Sums of squares for the gap of a qubit chain with a matrix-product ground state

On an infinite chain with the states |0⟩, |1⟩, Ω has amplitudes ⋯A(s₁)A(s₂)⋯, where
A(0) = [[1,0], [1,1]]
A(1) = [[2,2], [1,0]]
In H = Σhᵢ, each h projects 3 adjacent sites on the kernel of their density matrix in Ω. Bound the bulk gap Δ.

All bounds are rounded outwards (lower ones down, upper ones up). The percentage width comes from the printed bounds, as does the percentage after “at least”, which is rounded down.

The entries of A(s₁)A(s₂)A(s₃) give the 3-site states that occur in Ω:
(1,1): |000⟩ + 2|001⟩ + 4|010⟩ + 6|011⟩ + 6|100⟩ + 10|101⟩ + 10|110⟩ + 16|111⟩
(1,2): 2|001⟩ + 2|010⟩ + 4|011⟩ + 2|100⟩ + 8|101⟩ + 4|110⟩ + 12|111⟩
(2,1): 3|000⟩ + 5|001⟩ + 5|010⟩ + 8|011⟩ + |100⟩ + 2|101⟩ + 4|110⟩ + 6|111⟩
(2,2): |000⟩ + 4|001⟩ + 2|010⟩ + 6|011⟩ + 2|101⟩ + 2|110⟩ + 4|111⟩
They span 4 of 8 dimensions. Products of length 2 span all 2×2 matrices and 3 sites have exactly 4 zero-energy states. So on any longer stretch those differ only by their end indices, and Ω is the infinite chain's only one. The range of h, split into the parts P that it does not mix, is the orthogonal complement, spanned by these orthogonal vectors (squared norms in brackets):
P₁: φ₁ = 2|000⟩ − 2|010⟩ − |101⟩ + |111⟩ (10); φ₂ = 22|000⟩ − 2|010⟩ + 29|101⟩ − 19|111⟩ (1690)
P₂: φ₃ = |001⟩ − |011⟩ − |100⟩ + |110⟩ (4); φ₄ = 2|001⟩ − |011⟩ + 2|100⟩ − |110⟩ (10)

The transfer map E(X) = ΣA(s)XA(s)ᵀ is [[5,4,4,4], [3,1,2,0], [3,2,1,0], [2,1,1,1]] on X₁₁,X₁₂,X₂₁,X₂₂. From (x + 1)(x³ − 9x² − 9x + 9) = 0 its top eigenvalue is λ = 9.823, with left eigenvector L = [[1,0.6527], [0.6527,0.4534]] and right R = [[1,0.4397], [0.4397,0.3264]]. The next in modulus is −1.45, so the correlation length is 0.523.

Upper bound. Superpose, with phases zˣ = e^(ikx), the states in which site x has B in place of A, where B(0) = e₁₁ + e₂₂, B(1) = 0 in matrix units eᵢⱼ. A term of H feels only the copies with B under it, and each φ contributes (from unrounded λ, L and R, here and below):
φ | N = ⟨φ|BAA + zABA + z²AAB⟩ | tr(N†LNR)/‖φ‖²
φ₁ | (−6−4z−2z²)e₁₁ + (−4−4z−4z²)e₁₂ + (2+2z−2z²)e₂₁ + (2−2z²)e₂₂ | 9.3619 + 11.110 cos k + 6.9619 cos 2k
φ₂ | (14+196z+18z²)e₁₁ + (−4+116z−4z²)e₁₂ + (42+102z+38z²)e₂₁ + (22+80z+18z²)e₂₂ | 72.169 + 37.638 cos k + 2.6049 cos 2k
φ₃ | (−4−2z+2z²)e₁₁ + (−2+2z²)e₁₂ + (1+2z+z²)e₂₁ + (2z+2z²)e₂₂ | 9.3327 + 0.24123 cos k − 9.0915 cos 2k
φ₄ | (−2+12z+2z²)e₁₁ + 8ze₁₂ + (4+8z)e₂₁ + (2+4z−2z²)e₂₂ | 50.128 + 11.642 cos k + 0.26620 cos 2k
The sum 140.99 + 60.631 cos k + 0.74150 cos 2k, over λ³tr(LR) = 1632.1, is the energy per site: 0.04969 at k = π. Less their component 0.152 along Ω, copies 0,1,2,3 sites apart overlap by 0.0786, 0.000191, 0.0000433, −0.0000123, and the Fourier sum of all overlaps is the squared norm per site, 0.07838. So Δ ≤ 0.634. The single mode Σₓe^(ikx)(Oₓ − ⟨O⟩)Ω with O = |0⟩⟨1| and k = π gives 0.644. Optimizing B on 1, 2, 3, 4, 5, 6 sites (4, 8, 16, 32, 64, 128 parameters, 0.1 s) gives Δ ≤ 0.63184, 0.631704, 0.631700, 0.631700, 0.631700, 0.631700 at k = π.

A short certificate, checked exactly, is M = 0.5{h₁,h₂} + 0.5{h₂,h₃} + {h₁,h₃} + ΣᵢΣ_P aᵢ(P) Pᵢ ≥ 0, where h = ΣP:
P | a₁, a₂, a₃ | 1 − Σa
P₁ | 0.1, 0.2, 0.12 | 0.58
P₂ | 0.15, 0.2, 0.07 | 0.58
The anticommutators have total weight 1 at each distance up to 2, as in H², and farther terms commute and have products ≥ 0. So the translates of M add up to at most H² − 0.58H, and Δ ≥ 0.58.

Lower bounds. Let εₘ be the least nonzero level of m consecutive terms with open ends. Terms more than 2 apart commute, so their products are ≥ 0, and ‖h‖ ≤ 1. Squaring the block and adding its translates, as Knabe did, then gives Δ ≥ (mεₘ − 2²)/(m − 2). Gosset and Mozgunov's weights j(m + 1 − j) on the terms give (16/13)(ε₇ − 31/48) at m = 7. More flexibly, a semidefinite program makes Σᵢⱼhᵢhⱼ/(m − |i − j|) − γΣhᵢ/m + Y⊗1 − 1⊗Y ≥ 0 on the block, where Y acts on the excited states of m − 1 terms, within each class of strings that they connect. Over all translates Y cancels and only distant products are missing, so H² ≥ γH and Δ ≥ γ.
m | largest matrix | εₘ ≥ | Knabe | Gosset–Mozgunov | unknowns in Y | γ | seconds
3 | 32 | 0.7111 | none | none | 78 | 0.63115 | 0.03
4 | 64 | 0.6843 | none | none | 406 | 0.631689 | 0.1
5 | 128 | 0.6693 | none | none | – | not run | 0.01
6 | 256 | 0.6600 | none | none | – | not run | 0.04
7 | 512 | 0.6538 | 0.115 | 0.00980 | – | not run | 0.2

What mattered at m = 4. Each version of that inequality is limited by a worst block state (uncertified), whose products at distance 0, 1, … add up to about the best γ, in units of its energy. With Y = 0 it has 15, 35, 35, 15% of its energy on successive terms, whereas Y forces equal shares.
version | % of its energy in the leading parts of h | products by distance | γ
Y = 0 | P₂: 52, P₁: 48 | 1.000, −0.419, −0.001, 0.0003 | 0.580
no products beyond distance 2 | P₂: 52, P₁: 48 | 1.000, −0.374, 0.006 | 0.63146
full | P₂: 52, P₁: 48 | 1.000, −0.374, 0.006, 0.0002 | 0.631689
The best trial state puts 49, 51% of its energy in P₁, P₂.

So 0.631689 ≤ Δ ≤ 0.631700, a width of 0.0017% of the upper bound. The level ε₇ exceeds Δ by at least 3.4%. A ring of 14 sites has gap 0.631699 (uncertified).